A ±J spin glass on the honeycomb lattice, repeating every 32 sites

The infinite honeycomb lattice consists of the integer points (x, y) with x − y not divisible by 3, with metric R² = x² + xy + y². Spins σ = ±1 have H = −Σ J σσ′, with bonds on the pairs at R² = 1. The couplings have periods (4,4) and (−4,8). A cell's sites are a (1,0), b (0,1), c (2,1), d (0,2), e (1,2), f (3,2), g (−1,3), h (1,3), i (2,3), j (4,3), k (−1,4), l (0,4), m (2,4), n (3,4), o (−2,5), p (0,5), q (1,5), r (3,5), s (−2,6), t (−1,6), u (1,6), v (2,6), w (−3,7), x (−1,7), y (0,7), z (2,7), A (−2,8), B (0,8), C (1,8), D (−1,9), F (1,9), G (0,10). Two letters name a bond, which may cross into the next cell. Unless listed, J = 1.

Sample 1: J = −1 on br, ko, lp, pt, yB, zC, BD.
Sample 2: J = −1 on ab, cD, de, eh, fi, fD, fG, hi, hl, ko, mn, oF, pq, xy, CF, FG.
Sample 3: J = −1 on aw, aA, cD, jn, os, pq, uy, yB, zC, CF.
Sample 4: J = −1 on ab, cD, dg, fD, jn, lp, mq, oF, st, uv, uy, xy, yB, BD.

Bound each sample's ground-state energy per cell, E₀, over all configurations of the infinite lattice.

Per cell, E = −S + 2W, where S is the sum of the strengths |J|, and W is that sum over the broken (positive) terms. A loop with a negative product of J is frustrated: it must break a bond. If such loops are weighted so that those through each term add to at most its strength, their total weight is at most W. Those tried here repeat no letter, and loops must close in the infinite lattice.

Sample 1 has S = 48. Its shortest candidates have 6 terms (abrnjw, bdgzvr, fDBCFG, himqpl, klptso, pquyxt), and the best weights give W ≥ 7/2. Breaking br, fD in every cell and lp, pq, pt in 1/2 of the cells would pay for these, but gives cehifGFCBD no break. Allowing up to 10, 12 terms (34, 58 candidates) gives 37/10, 4.
The certificate puts weight 1 on bdgzvr, fDBCFG; 1/2 on himqpl, klptso, pquyxt, himquyxtsokl. So E₀ ≥ −48 + 2·4 = −40.
Setting σ = −1 only on p, B, C breaks br, ko, pq, CF, so W = 4 and E₀ = −40. The shortest loops proved 88% of W. A ground state can break terms with spare strength only at zero density, and here these are ab, aw, aA, ce, cA, cD, de, eh, fi, gk, jn, jw, jG, mn, nr, oF, sw, uv, xA, yB, zC.

Sample 2 has S = 48. Its shortest candidates have 6 terms (abrnjw, cehifD, dehlkg, fimnjG, gkoFCz, himqpl, klptso, mnrvuq), and the best weights give W ≥ 4.
The certificate puts weight 1/2 on abrnjw, cehifD, dehlkg, fimnjG, gkoFCz, himqpl, klptso, mnrvuq. So E₀ ≥ −48 + 2·4 = −40.
Setting σ = −1 only on a, c, e, f, h, n, q, r, u, v, y, z, B, C, D, G, and reversing all spins with each step of (4,4) or (−4,8), breaks eh, jn, ko, mq, so W = 4 and E₀ = −40.

Sample 3 has S = 48. Its shortest candidates have 6 terms (abdecA, cehifD, fDBCFG, fimnjG, himqpl, jwsoFG, klptso, uvzCBy), and the best weights give W ≥ 4.
The certificate puts weight 1 on abdecA, himqpl, jwsoFG, uvzCBy. So E₀ ≥ −48 + 2·4 = −40.
Setting σ = +1 only on c, j, p, s, t, w, x, y, A, C breaks ce, jG, lp, BC, so W = 4 and E₀ = −40. Strength is spare on aw, br, cD, dg, eh, fi, fD, fG, gk, gz, jn, kl, ko, mn, nr, pt, qu, rv, st, tx, xy, xA, BD, CF.

Sample 4 has S = 48. Its shortest candidates have 6 terms (abdecA, awstxA, bdgzvr, dehlkg, fimnjG, gkoFCz, jwsoFG, uvzCBy), and the best weights give W ≥ 4.
The certificate puts weight 1 on awstxA, dehlkg, fimnjG, uvzCBy. So E₀ ≥ −48 + 2·4 = −40.
Setting σ = +1 only on a, j, p, q, t, u, x, A, B, C, F, G, and reversing all spins with each step of (−4,8), breaks aA, dg, jG, zC, so W = 4 and E₀ = −40. Strength is spare on ab, bd, br, ce, cA, cD, fD, gz, hi, jw, ko, lp, mq, nr, os, oF, pq, pt, qu, rv, xy, BD, CF, FG.

All this took 0.5 s, with the cell's loops already listed.